Bounds on ground-state correlations in the ionic Hubbard model on the Lieb ladder at n = 6/5

Spin-½ electrons move on an infinite one-dimensional lattice with sites A, B, C, D and E in each cell. Each cell's bonds, with the far end's cell offset in brackets, are of two types:
  α: A–C, B–D, C–A(1), D–B(1)
  β: A–E, B–E
Coordination numbers are 3 for A and B, and 2 for C, D and E.

  H = −Σ_bonds t T_ij + Σ_sites [U d_i + ε n_i],

with T_ij = Σ_σ (c†_iσ c_jσ + h.c.), n_i = n_i↑ + n_i↓ and d_i = n_i↑ n_i↓. Here t = 1 and U = 2; ε = −0.5 on A and B; ε = 0.5 on C, D and E. There are n = 6/5 electrons per site, or 6 per cell, and e is the ground-state energy per site. What can be proved about ⟨d(E0)⟩ and ⟨n(C0)⟩ and about other local means, in any ground state averaged over the translations and point symmetries of H? Sites are named by position, so B1 is site B of cell 1.

Bounds and proved ranges are rounded outwards (lower ends down, upper ends up). Percentages and ratios come from the printed numbers.

Averaging also over spin rotations changes none of the means bounded here. The state's expectation values (moments) have the given density, and obey four more kinds of constraint. Minimizing and maximizing a mean over all symmetric moments that do so is a semidefinite program, whose dual certifies the range.

Positivity: ⟨O†O⟩ ≥ 0 for every O on one bond, and for all linear combinations of the following. Operators are taken from windows: those of radius 0 to 3, counted in bonds, around the sites A0 C0 hold 2, 5, 9 and 15 sites. The largest supplies c_i; b_i. That of radius 1 supplies S_i; {n_i, n_i²}; c_i c_i; c†_i c_j; c_i c_j; ñ_i c_j; S_i c_j; c†_i c_j c_j; S_i S_j. Here a pair i, j is a bond; ñ_i = n_i − 1; b_iσ = (2n_i,−σ − 1)c_iσ; S is the spin. Adjoints and all spin components are included. Positivity is also imposed for all O on the sites A0 B0 E0, A0 C0 E0, A0 C0 A1 and C0 A1 C1. These involve 725 moments and give e ≥ −0.5613.

Energy: a ground state lies below every trial state. Uncorrelated sites, filled at random so as to minimize just the on-site terms, have energy 0.4. A Hartree–Fock state (local spins up to 0.23, hardly any net spin) gives e ≤ −0.4625. Matrix-product states of bond dimension 16, 40 and 100 give e ≤ −0.4651, −0.5036 and −0.5106. So the moments' energy is held below −0.5106.

Stationarity: ⟨[H, O]⟩ = 0 for every number-conserving O. A search among O of low degree gave 50 independent equations with no new moments, raising the bound to −0.5545. Of six simple examples, the three most violated without stationarity follow. We write P_ij = c†_i↑ c†_i↓ c_j↓ c_j↑ + h.c., X_ij = Σ_σ (c†_iσ c_jσ + h.c.) n_i,−σ, Y_ij = Σ_σ (c†_iσ c_jσ + h.c.)(n_i,−σ − n_j,−σ)², S_ij = ½ c†_i σ c_j + h.c. (σ being the Pauli matrices) and R_kij = c†_k↑ c†_k↓ (c_i↓ c_j↑ + c_j↓ c_i↑) + h.c.
O = Σ_σ n_i,−σ c†_iσ c_jσ − h.c., with i = E0, j = A0, gives after merging equivalent terms
  4⟨d(E0)⟩ − ⟨n(A0) n(E0)⟩ + 4⟨S(A0)·S(E0)⟩ + 2⟨P(A0,E0)⟩ − ⟨X(A0,E0)⟩ + 2⟨X(E0,A0)⟩ + ⟨Y(A0,E0)⟩ + 2⟨X(E0,C0)⟩ − 0.5⟨n(E0) T(A0,B0)⟩ + 2⟨S(E0)·S(A0,B0)⟩ + ⟨R(E0,A0,B0)⟩ = 0.
From the best trial state's unrounded means these terms are about 1.18616, −1.45931, −0.55584, 0.18788, −0.72055, 1.32178, 0.60847, −0.53532, 0.23228, −0.50660 and 0.23898, with sum −0.00207. Without stationarity, the moments found at the lowest and highest ⟨d(E0)⟩ make it −1.46 and 0.95.
O = Σ_σ c†_iσ c_jσ − h.c., with i = E0, j = A0, gives after merging equivalent terms
  −2⟨n(A0)⟩ + 2⟨n(E0)⟩ − ⟨T(A0,B0)⟩ + ⟨T(A0,E0)⟩ − 2⟨X(A0,E0)⟩ + 2⟨X(E0,A0)⟩ + 2⟨T(C0,E0)⟩ = 0.
From the best trial state's unrounded means these terms are about −2.64, 2.38, 0.20, 1.05, −1.44, 1.32 and −0.87, which cancel to two decimals. Without stationarity, the moments found at the lowest and highest ⟨d(E0)⟩ make it −1.36 and 0.94.
O = Σ_σ n_i,−σ c†_iσ c_jσ − h.c., with i = A0, j = E0, gives after merging equivalent terms
  4⟨d(A0)⟩ + ⟨X(A0,B0)⟩ − ⟨n(A0) n(E0)⟩ + 4⟨S(A0)·S(E0)⟩ + 2⟨P(A0,E0)⟩ − ⟨X(E0,A0)⟩ + ⟨Y(A0,E0)⟩ − ⟨n(A0) T(C0,E0)⟩ + 4⟨S(A0)·S(C0,E0)⟩ + 2⟨R(A0,C0,E0)⟩ = 0.
From the best trial state's unrounded means these terms are about 1.61, −0.14, −1.46, −0.56, 0.19, −0.66, 0.61, 0.79, −0.85 and 0.47, which cancel to two decimals. Without stationarity, the moments found at the lowest and highest ⟨d(E0)⟩ make it 0.65 and −0.61.

Stability: the state is a ground state of H − μN for some chemical potential μ, so ⟨O†[H − μN, O]⟩ ≥ 0. This is imposed for linear combinations of one-site operators from the window of radius 1. Since μ is unknown, they have to conserve N. For Hermitian O it is the sum rule ⟨[O, [H, O]]⟩ ≥ 0:
  O = d(E0) gives 2⟨X(E0,A0)⟩ ≥ 0;
  O = n(E0) gives 2⟨T(A0,E0)⟩ ≥ 0.

The table has the proved ranges as constraints are added, and then as some are weakened again.
constraints | ⟨d(E0)⟩ | ⟨n(C0)⟩ | seconds
single bonds and energy | 0.000 to 1.000 | 0.416 to 1.748 | 0.1
positivity and energy | 0.023 to 0.541 | 0.904 to 1.332 | 2
+ stationarity | 0.097 to 0.419 | 1.011 to 1.220 | 3
+ stability | 0.097 to 0.419 | 1.011 to 1.220 | 3
all four, with the mean-field ceiling −0.4625 | 0.069 to 0.499 | 0.962 to 1.269 | 3
no energy ceiling | 0.000 to 1.000 | 0.574 to 1.766 | 2
no energy ceiling and no stability | 0.000 to 1.000 | 0.530 to 1.882 | 2
For ⟨d(E0)⟩, stationarity narrows the range by 38%. With no ceiling it is 3.1 times as wide. For ⟨n(C0)⟩, stationarity narrows the range by 51%. With no ceiling it is 5.7 times as wide, and there stability cuts 12% of the range.

With all constraints, the proved ranges are these, beside uncertified values.
mean | bonds apart | proved range | best trial state | mean field
⟨n(C0)⟩ | 0 | 1.011 to 1.220 | 1.083 | 1.069
⟨n(A0)⟩ | 0 | 1.241 to 1.397 | 1.321 | 1.331
⟨n(E0)⟩ | 0 | 0.924 to 1.332 | 1.191 | 1.200
⟨d(E0)⟩ | 0 | 0.097 to 0.419 | 0.297 | 0.360
⟨d(C0)⟩ | 0 | 0.137 to 0.328 | 0.205 | 0.232
⟨d(A0)⟩ | 0 | 0.331 to 0.468 | 0.402 | 0.441
⟨T(A0,C0)⟩ | 1 | 0.866 to 1.106 | 0.960 | 0.976
⟨T(A0,E0)⟩ | 1 | 0.714 to 1.154 | 1.047 | 1.079
⟨T(C0,C1)⟩ | 2 | −0.746 to 0.234 | −0.031 | −0.009
⟨S(A0)·S(C0)⟩ | 1 | −0.208 to −0.060 | −0.124 | −0.098
⟨S(A0)·S(E0)⟩ | 1 | −0.256 to −0.015 | −0.139 | −0.107
⟨n(A0) n(E0)⟩ | 1 | 1.093 to 1.657 | 1.459 | 1.444
⟨n(A0) n(C0)⟩ | 1 | 1.216 to 1.531 | 1.334 | 1.303
⟨n(C0) n(E0)⟩ | 2 | 1.009 to 1.510 | 1.270 | 1.255
⟨P(A0,E0)⟩ | 1 | 0.013 to 0.168 | 0.094 | 0.139
⟨P(A0,C0)⟩ | 1 | 0.041 to 0.143 | 0.085 | 0.118

The sign of the spin correlation is antiferromagnetic for ⟨S(A0)·S(C0)⟩ and ⟨S(A0)·S(E0)⟩. The ranges prove, for instance, ⟨n(A0)⟩ > ⟨n(C0)⟩ and ⟨d(A0)⟩ > ⟨d(C0)⟩. They exclude none of the mean-field values. The energy itself is known to 4.8% of the 0.9106 gained over the uncorrelated sites: −0.5545 ≤ e ≤ −0.5106.